Weighted clusters for the spin-1/2 XXZ model on the triangle-decorated hyperoctagon lattice, J = (1, 1), Δ = 2

Spins 1/2 sit on the infinite hyperoctagon lattice with an extra site joined to both ends of every bond. Its 3D cell has ten sites (A1 to A4, B1 to B6), and A3(0,1,0) is A3 shifted by (0,1,0) cells. Each cell's 18 bonds form two symmetry classes:
class 1, J₁ = 1: A1–A2, A1–A3(0,1,0), A1–A4(0,0,−1), A2–A3, A2–A4, A3–A4(1,0,0) (original bonds, making a connected net)
class 2, J₂ = 1: A1–B1, A1–B2(0,1,0), A1–B4(0,0,−1), A2–B1, A2–B3, A2–B6, A3–B2, A3–B3, A3–B5, A4–B4, A4–B5(−1,0,0), A4–B6 (making a connected net)
H = Σ J (SˣᵢSˣⱼ + SʸᵢSʸⱼ + Δ SᶻᵢSᶻⱼ) counts each bond once, with Δ = 2 and ħ = 1. Bound the ground-state energy per site, e.

Bounds are rounded outwards (lower ones down, upper ones up), and a tiny safety margin can shift even round values. Unless stated otherwise, gaps and percentages come from the printed numbers.

Let t₁, t₂ be the means of ⟨SˣSˣ + SʸSʸ⟩ over each class and z₁, z₂ those of ⟨SᶻSᶻ⟩ over each class. Then e = 0.6 t₁ + 1.2 t₂ + 1.2 z₁ + 2.4 z₂. One bond splits by its total Sᶻ, with levels −1, 0, 0.5. Term by term, e ≥ −(9/5) × 1 = −1.8000.

Any state bounds e from above. These repeat a unit along the given cell vectors, perhaps with commuting or disjoint gates on top, so that interval arithmetic can evaluate them on the infinite lattice.
optimized unit | repeated by | e ≤
20 unentangled spins | (1,1,0) (1,0,1) (0,1,1) | −0.35 + 10⁻⁶
20 spins with 36 commuting gates exp(−iθSᶻSᶻ), one a bond, in local axes | (1,1,0) (1,0,1) (0,1,1) | −0.4961
one 10-site cluster | (1,0,0) (0,1,0) (0,0,1) | −0.5095
one 10-site cluster joined by two 4-site gates | (1,0,0) (0,1,0) (0,0,1) | −0.5269

For Anderson's cluster bound, spread one cell's total couplings, 6 for t₁, 12 for t₂, 12 for z₁ and 24 for z₂, over the matching terms in a cluster, to make an operator W. Averaged over its symmetry copies, ⟨W⟩ = 10e in the ground state, so e ≥ λ/10 for its lowest eigenvalue λ. The weights can be tuned, and other terms added with weights that cancel over equivalent places, since neither changes that average. These are six of 43 clusters tried with tuned weights, each the best trade-off of bound and simplicity in its size range, except V, picked as a weaker contrast:
I, B1 with its two neighbours: B1, A1, A2
II, A1 with its six neighbours: A1, A2, A3(0,1,0), A4(0,0,−1), B1, B2(0,1,0), B4(0,0,−1)
III, B1 with its two neighbours and six further sites: B1, A1, A2, B2(0,1,0), B4(0,0,−1), A3(0,1,0), A4(0,0,−1), B3, B6
IV, B1 with its two neighbours and eight further sites: B1, A1, A2, B3, B6, B2(0,1,0), B4(0,0,−1), A3, A4, A3(0,1,0), A4(0,0,−1)
V, a class-1 decagon with two of its 30 neighbours: A1, A2, A3, A4(1,0,0), A2(1,0,0), A1(1,0,0), A4(1,0,−1), A3(0,0,−1), A2(0,0,−1), A4(0,0,−1), B6(1,0,0), B6(0,0,−1)
VI, B1 with its two neighbours and ten further sites: B1, A1, A2, B2(0,1,0), B4(0,0,−1), A3(0,1,0), A4(0,0,−1), B3, B6, A3, A4, B5, B5(−1,0,0)

The table has certified lower bounds on e, with the number of free weights in brackets. The gap is from a row's best bound to the best trial state's energy, relative to that energy's magnitude, 0.5269.
cluster | sites | bonds by class | equal weights | tuned weights | added pair terms | added four-site terms | gap | seconds
I | 3 | 1+2 | −0.6001 | none free | none free | not run | 14% | <0.1
II | 7 | 3+6 | −0.6001 | −0.5597 (2) | none free | none free | 6.2% | 0.2
III | 9 | 3+8 | −0.6749 | −0.5574 (10) | −0.5521 (24) | not run | 4.8% | 0.5
IV | 11 | 5+10 | −0.6001 | −0.5503 (6) | −0.5476 (14) | not run | 3.9% | 0.9
V | 12 | 10+4 | −1.0397 | −0.6001 (4) | −0.6001 (12) | not run | 14% | 1
VI | 13 | 5+12 | −0.6670 | −0.5501 (16) | −0.5474 (54) | not run | 3.9% | 10
On VI, tuned weights close 83% of the gap from −0.6670 and added pair terms 1.9%. The 11 sites of IV beat the 12 of V by 0.0525.

Number the sites of IV from 1 to 11. Each row's terms share its weight evenly.
for | terms | equal weight | mean in a ground state of that W | tuned weight
t₁ | 2–3 | 1.2 | −0.056 | 1.9
t₁ | 2–10, 2–11, 3–8, 3–9 | 4.8 | −0.056 | 4.1
t₂ | 1–2, 1–3 | 2.4 | −0.222 | 3.9
t₂ | 2–6, 2–7, 3–4, 3–5 | 4.8 | −0.056 | 6.1
t₂ | 4–8, 5–9, 6–10, 7–11 | 4.8 | −0.389 | 2
z₁ | 2–3 | 2.4 | −0.028 | 4.7
z₁ | 2–10, 2–11, 3–8, 3–9 | 9.6 | −0.028 | 7.3
z₂ | 1–2, 1–3 | 4.8 | −0.111 | 10
z₂ | 2–6, 2–7, 3–4, 3–5 | 9.6 | −0.028 | 9
z₂ | 4–8, 5–9, 6–10, 7–11 | 9.6 | −0.194 | 5
Equal weights let t₂ be −0.389 on 4–8 but −0.056 on the equivalent 2–6. Tuning gives these two terms the weights 0.50 and 1.5, and both means become −0.217 in a mixture of the tuned W's lowest states. For total Sᶻ = 1/2, 3/2, 5/2, 7/2, 9/2, W's lowest levels are −5.5027, −5.5030, −5.4730, −5.4442, −1.0710, and no other sector goes below the least of them. With these rounded weights, interval Cholesky factorization proves W ≥ −5.5030, so e ≥ −0.5503.

That optimum still tells apart operators that the lattice makes equivalent. Added terms equalize the sets (a), (b) and (c) in turn, each the best of up to four tried, using five of the eight further free weights.
set | added terms | mean just before its turn | weight
(a) | Sᶻ₁Sᶻ₈, Sᶻ₁Sᶻ₉, Sᶻ₁Sᶻ₁₀, Sᶻ₁Sᶻ₁₁ | −0.042 | −0.6
(a) | Sᶻ₂Sᶻ₄, Sᶻ₂Sᶻ₅, Sᶻ₃Sᶻ₆, Sᶻ₃Sᶻ₇ | −0.027 | 0.8
(a) | Sᶻ₅Sᶻ₈, Sᶻ₄Sᶻ₉, Sᶻ₇Sᶻ₁₀, Sᶻ₆Sᶻ₁₁ | −0.077 | −0.2
(b) | SˣSˣ + SʸSʸ on 1–8, 1–9, 1–10, 1–11 | −0.029 | −0.3
(b) | SˣSˣ + SʸSʸ on 2–4, 2–5, 3–6, 3–7 | −0.008 | 0.6
(b) | SˣSˣ + SʸSʸ on 4–9, 5–8, 6–11, 7–10 | −0.067 | −0.3
(c) | SˣSˣ + SʸSʸ on 2–8, 2–9, 3–10, 3–11 | 0.003 | 0.1
(c) | SˣSˣ + SʸSʸ on 8–9, 10–11 | −0.061 | −0.1
The ten earlier weights are now 2.3, 3.7, 3.9, 6.1, 2, 4.5, 7.5, 8.8, 9.4, 5.8. With this rounding, W ≥ −5.4814, so e ≥ −0.5482, a gain of 0.0021. With unrounded weights, the three steps bring 64%, 21% and 15% of the gain. The table's −0.5476 comes from a separate certificate, with all 14 free weights tuned to seven decimals.

The best lower bound is the table's entry for VI with added pair terms, whose certificate isn't printed. So −0.5474 ≤ e ≤ −0.5269, which is 0.1769 to 0.1974 below the unentangled state's −0.35. Diagonalizing 10 sites with periods (1,0,0) (0,1,0) (0,0,1) gives an uncertified −0.5368.
uncertified mean | optimum of cluster VI | best trial state | difference × coefficient in e
t₁ | −0.0091 | 0.0226 | 0.0190
t₂ | −0.2130 | −0.2196 | −0.0079
z₁ | 0.0050 | 0.0363 | 0.0376
z₂ | −0.1218 | −0.1336 | −0.0283
The last column adds up to 0.0204, which differs from cluster VI's gap of 0.0205 owing to rounding.

Retuning cluster IV, without added terms, at other values of Δ gives these bounds, beside its uncertified means:
Δ | e ≥ | t₁ | t₂ | z₁ | z₂
0.5 | −0.3432 | 0.003 | −0.23 | −0.003 | −0.11
1 | −0.4094 | −0.002 | −0.23 | −0.001 | −0.11
1.5 | −0.4790 | −0.005 | −0.22 | 0.003 | −0.12
2.5 | −0.6225 | −0.002 | −0.22 | 0.01 | −0.12
3 | −0.6954 | 0.001 | −0.21 | 0.01 | −0.13
4 | −0.8425 | 0.004 | −0.21 | 0.01 | −0.13
Used as a trial state at another Δ, the original ground state has energy e + (0.6 z₁ + 1.2 z₂)(Δ − 2), which can't be below that row's bound. Since e ≤ −0.5269, Δ = 4 gives 0.6 z₁ + 1.2 z₂ ≥ (−0.8425 + 0.5269)/2 ≥ −0.158 and Δ = 0.5 gives 0.6 z₁ + 1.2 z₂ ≤ (−0.3432 + 0.5269)/(−1.5) ≤ −0.122.